Proving Temple's hypothesis for ¹A′, ³A′ and ³A″ in CHeH⁷⁺ (isosceles triangle with apex angle 90°, R = 0.8 bohr)

Two electrons move in the continuum around fixed nuclei: C and H are each a distance R from He, at an angle of 90°, where R = 0.8. In atomic units Ĥ = h₁ + h₂ + 1/r₁₂, with h = −∇²/2 − 6/r_C − 2/r_He − 1/r_H. Energies omit the nuclear repulsion, 2/0.8 + 12/0.8 + 6/1.1314 ≈ 22.803. The point group is Cs, with C at (0.28, 0, 0), He at (−0.48, −0.25, 0) and H at (−0.73, 0.51, 0). In each of the sectors ¹A′ (totally symmetric), ³A′ and ³A″ (transforming like z), the levels are E₀ ≤ E₁ ≤ …, with each multiplet counted once. How much repulsion must a bound on E₁ keep for Temple's inequality to bound E₀?

Bounds are rounded outwards (lower ones and ρ down, upper ones up). Gaps and widths come from the printed numbers, and the gaps are rounded up.

For a normalized ψ of K symmetrized correlated Gaussians, λ = ⟨Ĥ⟩ is an upper bound and r = (Ĥ − λ)ψ is the residual. If λ < ρ ≤ E₁, then (Ĥ − E₀)(Ĥ − ρ) ≥ 0, which gives Temple's E₀ ≥ λ − ‖r‖²/(ρ − λ). Even with half its kinetic energy, h is certified to stay above −42. So with T the electrons' kinetic energy and any s > 0, Ĥ + c ≥ (T + s)/2 for c = 84 + s/2. Dividing the product by Ĥ + c discounts the residual's short wavelengths, and gives the weighted bound E₀ ≥ λ − μ(ρ + c)/(ρ − λ) for a certified μ ≥ 2⟨r|(T + s)⁻¹|r⟩. Both norms are rounded up far enough to cover the rounding of λ.

The states of h below −3.1 are counted by the eigenvalues above 1 of its Birman–Schwinger kernel. Expanding that in 1518 Sturmians, with a bound on the rest, shows that eigenvalue number 15 is at most 0.95, so there are only 14: 10×a′ + 4×a″. Gaussian orbitals |i⟩ approximate those, and 11×a′ + 4×a″ more, marked °, allow for correlation. Bounds on their residuals prove h ≥ Σ eᵢ|i⟩⟨i| − 3.1(1 − P), where P projects on all 29. These are the main ones used below, with their radius about the centre of charge, their mean inverse distance from each kind of centre (which shows where they sit) and their e:

orbital | √⟨r²⟩ | ⟨1/r_C⟩ | ⟨1/r_He⟩ | ⟨1/r_H⟩ | e
1a′ | 0.394 | 5.98 | 1.28 | 0.89 | −21.419
2a′ | 0.692 | 1.60 | 2.57 | 1.33 | −9.871
3a′ | 0.828 | 1.56 | 1.19 | 1.13 | −7.631
1a″ | 0.828 | 1.61 | 1.14 | 0.87 | −7.424
4a′ | 1.1 | 1.61 | 0.81 | 0.67 | −6.681
5a′ | 1.2 | 1.15 | 1.17 | 1.32 | −5.042
6a′ | 1.2 | 1.06 | 1.24 | 1.16 | −4.870
2a″ | 1.3 | 0.94 | 0.98 | 0.87 | −4.424
7a′ | 1.5 | 0.84 | 0.99 | 0.71 | −4.299
3a″ | 1.4 | 0.85 | 0.79 | 0.74 | −4.034
9a′ | 1.8 | 0.79 | 0.66 | 0.63 | −3.725
4a″ | 1.8 | 0.79 | 0.64 | 0.55 | −3.658
11a′° | 1.4 | 1.12 | 1.23 | 0.95 | −2.521
5a″° | 1.4 | 1.52 | 0.82 | 0.69 | −1.734
14a′° | 1.4 | 1.07 | 1.32 | 1.46 | −1.440
6a″° | 1.3 | 1.28 | 1.49 | 0.90 | −1.214
19a′° | 0.61 | 4.30 | 2.39 | 1.03 | 5.867

Without repulsion a configuration has its bare energy, the sum of its e. A state with an electron outside P is only known to lie above −21.419 − 3.1 = −24.519, a ceiling on every bound from these orbitals. Bazley's projection restores part of the repulsion: by Cauchy–Schwarz, 1/r₁₂ is at least the operator that is (Q r₁₂ Q)⁻¹ on a set Q of configurations and 0 elsewhere, so that replacement lowers every level. A bound is set either by an eigenvalue of the matrix inside Q or by something left outside. Q starts from the lowest two configurations. Each later step adds the lowest one outside if that holds the bound down, and otherwise the one that gains most at that step. The first few give a certificate: with their bare energies D on a diagonal and a rounded matrix M ≥ Q r₁₂ Q, completing squares in D + M⁻¹ − x leaves as many negative ones as there are eigenvalues below x. That is done with the exact M⁻¹ and shown rounded, without terms under 0.0005, and rounding M and x can leave it a little below the table's row for the same configurations. The conclusions use each table's last row, and not these short certificates. Each table also shows how far below λ the two bounds on E₀ fall with that ρ, rounded up.

¹A′ has 21·22/2 (a′⊗a′) + 8·9/2 (a″⊗a″) = 267 configurations. With K = 128 (12 s), λ = −39.2496977, ‖r‖² = 6.83, s = 20, c = 94 and μ = 9.68×10⁻⁶.

added to Q | its bare energy | ρ set by | ρ | ρ − λ | Temple gap | weighted gap
nothing |  | 1a′ 2a′ | −31.290 | 7.9596977 | 0.859 | 0.0000763
(1a′)² | −21.419 − 21.419 = −42.838 | 1a′ 2a′ | −31.290 | 7.9596977 | 0.859 | 0.0000763
1a′ 2a′ | −21.419 − 9.871 = −31.290 | Q's matrix | −30.044 | 9.2056977 | 0.742 | 0.0000673
1a′ 5a′ | −21.419 − 5.042 = −26.461 | Q's matrix | −29.999 | 9.2506977 | 0.739 | 0.0000670
1a′ 11a′° | −21.419 − 2.521 = −23.940 | Q's matrix | −29.968 | 9.2816977 | 0.736 | 0.0000668
1a′ 19a′° | −21.419 + 5.867 = −15.552 | Q's matrix | −29.934 | 9.3156977 | 0.734 | 0.0000666
1a′ 7a′ | −21.419 − 4.299 = −25.718 | Q's matrix | −29.911 | 9.3386977 | 0.732 | 0.0000665
all 267 |  | Q's matrix | −29.809 | 9.4406977 | 0.724 | 0.0000659

Dropping the repulsion already gives ρ > λ. For the first three, with x = −30:

rows of M | rows of M⁻¹, to four decimals | diagonal of D + M⁻¹ − x
0.367  −0.075  −0.031 | 2.7921  0.2822  0.1138 | −10.0459
−0.075  0.822  −0.198 | 0.2822  1.2933  0.2117 | 0.0033
−0.031  −0.198  1.251 | 0.1138  0.2117  0.8357 | 4.3747

The quadratic form is about −10.046(v₁ − 0.028v₂ − 0.011v₃)² + 4.376(v₃ + 0.049v₂)² + 0.0007v₂². Outside Q nothing is below 1a′ 3a′ at −29.050, so E₁ ≥ −30, against the table's −29.999.

³A′ has 21·20/2 (a′⊗a′) + 8·7/2 (a″⊗a″) = 238 configurations. With K = 256 (42 s), λ = −29.979049, ‖r‖² = 4.46, s = 20, c = 94 and μ = 2.43×10⁻⁵.

added to Q | its bare energy | ρ set by | ρ | ρ − λ | Temple gap | weighted gap
nothing |  | 1a′ 3a′ | −29.050 | 0.929049 | 4.81 | 0.001699
1a′ 2a′ | −21.419 − 9.871 = −31.290 | 1a′ 3a′ | −29.050 | 0.929049 | 4.81 | 0.001699
1a′ 3a′ | −21.419 − 7.631 = −29.050 | 1a′ 4a′ | −28.100 | 1.879049 | 2.38 | 0.000853
1a′ 4a′ | −21.419 − 6.681 = −28.100 | Q's matrix | −27.878 | 2.101049 | 2.13 | 0.000765
1a′ 9a′ | −21.419 − 3.725 = −25.144 | Q's matrix | −27.848 | 2.131049 | 2.10 | 0.000755
1a′ 14a′° | −21.419 − 1.440 = −22.859 | Q's matrix | −27.831 | 2.148049 | 2.08 | 0.000749
1a′ 6a′ | −21.419 − 4.870 = −26.289 | Q's matrix | −27.820 | 2.159049 | 2.07 | 0.000745
all 238 |  | Q's matrix | −27.720 | 2.259049 | 1.98 | 0.000713

Dropping the repulsion already gives ρ > λ. For the first three, with x = −27.879:

rows of M | rows of M⁻¹, to four decimals | diagonal of D + M⁻¹ − x
0.865  −0.018  −0.054 | 1.1607  0.0231  0.0668 | −2.2503
−0.018  0.854  0.017 | 0.0231  1.1718  −0.0200 | 0.0008
−0.054  0.017  0.932 | 0.0668  −0.0200  1.0772 | 0.8562

The quadratic form is about −2.250(v₁ − 0.010v₂ − 0.030v₃)² + 0.858(v₃ − 0.023v₂)² + 0.0006v₂². Outside Q nothing is below 1a′ 5a′ at −26.461, so E₁ ≥ −27.879, against the table's −27.878.

³A″ has 21·8 (a′⊗a″) = 168 configurations. With K = 256 (67 s), λ = −27.45537, ‖r‖² = 7.42, s = 20, c = 94 and μ = 3.81×10⁻⁵.

added to Q | its bare energy | ρ set by | ρ | ρ − λ | Temple gap | weighted gap
nothing |  | 1a′ 2a″ | −25.843 | 1.61237 | 4.61 | 0.00162
1a′ 1a″ | −21.419 − 7.424 = −28.843 | 1a′ 2a″ | −25.843 | 1.61237 | 4.61 | 0.00162
1a′ 2a″ | −21.419 − 4.424 = −25.843 | 1a′ 3a″ | −25.453 | 2.00237 | 3.71 | 0.00131
1a′ 3a″ | −21.419 − 4.034 = −25.453 | 1a′ 4a″ | −25.077 | 2.37837 | 3.12 | 0.00111
1a′ 4a″ | −21.419 − 3.658 = −25.077 | Q's matrix | −25.068 | 2.38737 | 3.11 | 0.00111
1a′ 5a″° | −21.419 − 1.734 = −23.153 | Q's matrix | −25.024 | 2.43137 | 3.06 | 0.00109
1a′ 6a″° | −21.419 − 1.214 = −22.633 | Q's matrix | −25.003 | 2.45237 | 3.03 | 0.00108
all 168 |  | Q's matrix | −24.986 | 2.46937 | 3.01 | 0.00107

Dropping the repulsion already gives ρ > λ. For the first three, with x = −25.069:

rows of M | rows of M⁻¹, to four decimals | diagonal of D + M⁻¹ − x
0.832  −0.132  0.012 | 1.2214  0.1219  −0.0092 | −2.5526
−0.132  1.321  −0.016 | 0.1219  0.7693  0.0079 | −0.0047
0.012  −0.016  1.380 | −0.0092  0.0079  0.7248 | 0.3408

The quadratic form is about −2.553(v₁ − 0.048v₂ + 0.004v₃)² + 0.341(v₃ + 0.022v₂)² + 0.0009v₂². Outside Q nothing is below 1a′ 4a″ at −25.077, so E₁ ≥ −25.077.

Below, E₀ is enclosed by λ and the smallest gap. Separate Ritz calculations bound E₁ from above. The width of E₀'s enclosure is given relative to the ionization energy (the ion's ground energy, from a separate trial function, less this level's upper bound: −21.413 + 39.249 = 17.836 for ¹A′, −21.413 + 29.979 = 8.566 for ³A′, −21.413 + 27.455 = 6.042 for ³A″).

sector | leading configurations of E₀ → E₁ (uncertified) | E₀ | width | E₁ | E₁ − E₀
¹A′ | (1a′)² (99%) → 1a′ 2a′ (98%) | [−39.2497636, −39.2496977] | 0.00037% | [−29.809, −29.745] | [9.440, 9.505]
³A′ | 1a′ 2a′ (99%) → 1a′ 3a′ (98%) | [−29.979762, −29.979049] | 0.0083% | [−27.72, −27.699] | [2.259, 2.281]
³A″ | 1a′ 1a″ (98%) → 1a′ 2a″ (99%) | [−27.45644, −27.45537] | 0.018% | [−24.986, −24.932] | [2.469, 2.525]

The second Ritz value of ψ's Gaussians, −29.663 in ¹A′, −27.345 in ³A′ and −24.917 in ³A″, is above E₁ and would be a false ρ. The lowest triplet is ³A′, as the same methods give ³A″ ≥ −27.45644.